Casimir bounds for spins 1/2 on a hexagonal prism

All 12 sites have spin s = 1/2. H = Σ J Sᵢ·Sⱼ over 18 bonds:
J = 2 on 1–7, 2–8, 3–9, 4–10, 5–11, 6–12
J = 1 on 1–2, 1–6, 2–3, 3–4, 4–5, 5–6, 7–8, 7–12, 8–9, 9–10, 10–11, 11–12
Bound E₀, the lowest of its 4096 energies, by splitting H into solvable pieces.

Bounds are rounded outwards (lower ones down, upper ones up). Gaps, the slack and its shares come from the printed numbers.

If H is a sum of pieces, E₀ is at least the sum of their lowest eigenvalues. S(A) sums the spins on the sites A, so S(A)² = Σ s(s+1) + 2Σ Sᵢ·Sⱼ. Two such spins of sizes a and b, coupled to c (written a ⊗ b → c), have S(A)·S(B) = [c(c+1) − a(a+1) − b(b+1)]/2. Images are under the 24 symmetries generated by (2 6)(3 5)(8 12)(9 11), (1 2 3 4 5 6)(7 8 9 10 11 12) and (1 7)(2 8)(3 9)(4 10)(5 11)(6 12).

Minimizing each bond, E₀ ≥ −12×(1/2)×(1/2 + 1) − 6×2×(1/2)×(1/2 + 1) = −18. That would need S₁·S(2,6,7) = −3×0.75 = −2.25, below its minimum −1.25.

A star is a site with some of its neighbours. A linear program shares the couplings among stars:
  0.5 S₁·S(2,7) ≥ −0.5×(1/2)×(1 + 1) = −0.5 [24 images]
Pairs in several pieces get their full J: 2×0.5 = 1 on 1–2; 4×0.5 = 2 on 1–7 (and pairs equivalent by symmetry). So E₀ ≥ −24×0.5 = −12. Bicliques such as S(1,8)·S(2,7) gain nothing.

Any state's mean energy bounds E₀ from above. A collinear state with 2, 4, 6, 7, 9, 11 down satisfies every bond and gives −6×0.5 − 12×0.25 = −6. In a coupled state Sᵢ acts as gᵢS(A) (projection theorem), with g = 1 at first. Joining A to B adds the energy K times the product S(A)·S(B), where K = Σ J gᵢgⱼ over the bonds between them:
  S₂ with S₈, 1/2 ⊗ 1/2 → 0: product (0 − 0.75 − 0.75)/2 = −0.75, K = 2, energy −1.5.
  S₆ with S₁₂, 1/2 ⊗ 1/2 → 0: product (0 − 0.75 − 0.75)/2 = −0.75, K = 2, energy −1.5.
  S₄ with S₁₀, 1/2 ⊗ 1/2 → 0: product (0 − 0.75 − 0.75)/2 = −0.75, K = 2, energy −1.5.
  S₁ with S₇, 1/2 ⊗ 1/2 → 0: product (0 − 0.75 − 0.75)/2 = −0.75, K = 2, energy −1.5.
  S₅ with S₁₁, 1/2 ⊗ 1/2 → 0: product (0 − 0.75 − 0.75)/2 = −0.75, K = 2, energy −1.5.
  S₃ with S₉, 1/2 ⊗ 1/2 → 0: product (0 − 0.75 − 0.75)/2 = −0.75, K = 2, energy −1.5.
So E₀ ≤ −6×1.5 = −9, with S = 0.

method | certified E₀ | relative gap to −10.322
18 bonds | ≥ −18.000 | 74%
+ 48 stars | ≥ −12.000 | 16%
+ 6 bicliques | ≥ −12.000 | 16%
+ mixtures of S(A)², S(B)², S(A)·S(B) on pairs, ≤ 6 connected sites, stars or bicliques (<0.1 s) | ≥ −12.000 | 16%
SDP, ⟨O†O⟩ ≥ 0 for O linear in the spins (7 moments, <0.1 s) | ≥ −18.001 | 74%
SDP, O quadratic (97 moments, 0.1 s) | ≥ −10.340 | 0.17%
collinear | ≤ −6.000 | 42%
coupled | ≤ −9.000 | 13%
diagonalization (blocks ≤ 297, <0.1 s) | −10.323 to −10.322 | 0

Uncertified ⟨Sᵢ·Sⱼ⟩, averaged over images, in the ground state (coupled state in brackets): −0.226 (0.000) on 1–2, −0.634 (−0.750) on 1–7. The last split's slack, −10.322 + 12 = 1.678, divides among its pieces by how far their means in that state (from unrounded correlations) exceed their minima:
piece | mean | minimum | share with images
0.5 S₁·S(2,7) | −0.430 | −0.5 | 100%

Diagonalization finds S = 0 for the ground state. It puts other total spins, led by 1, above −9.026, so at least 1.296 higher.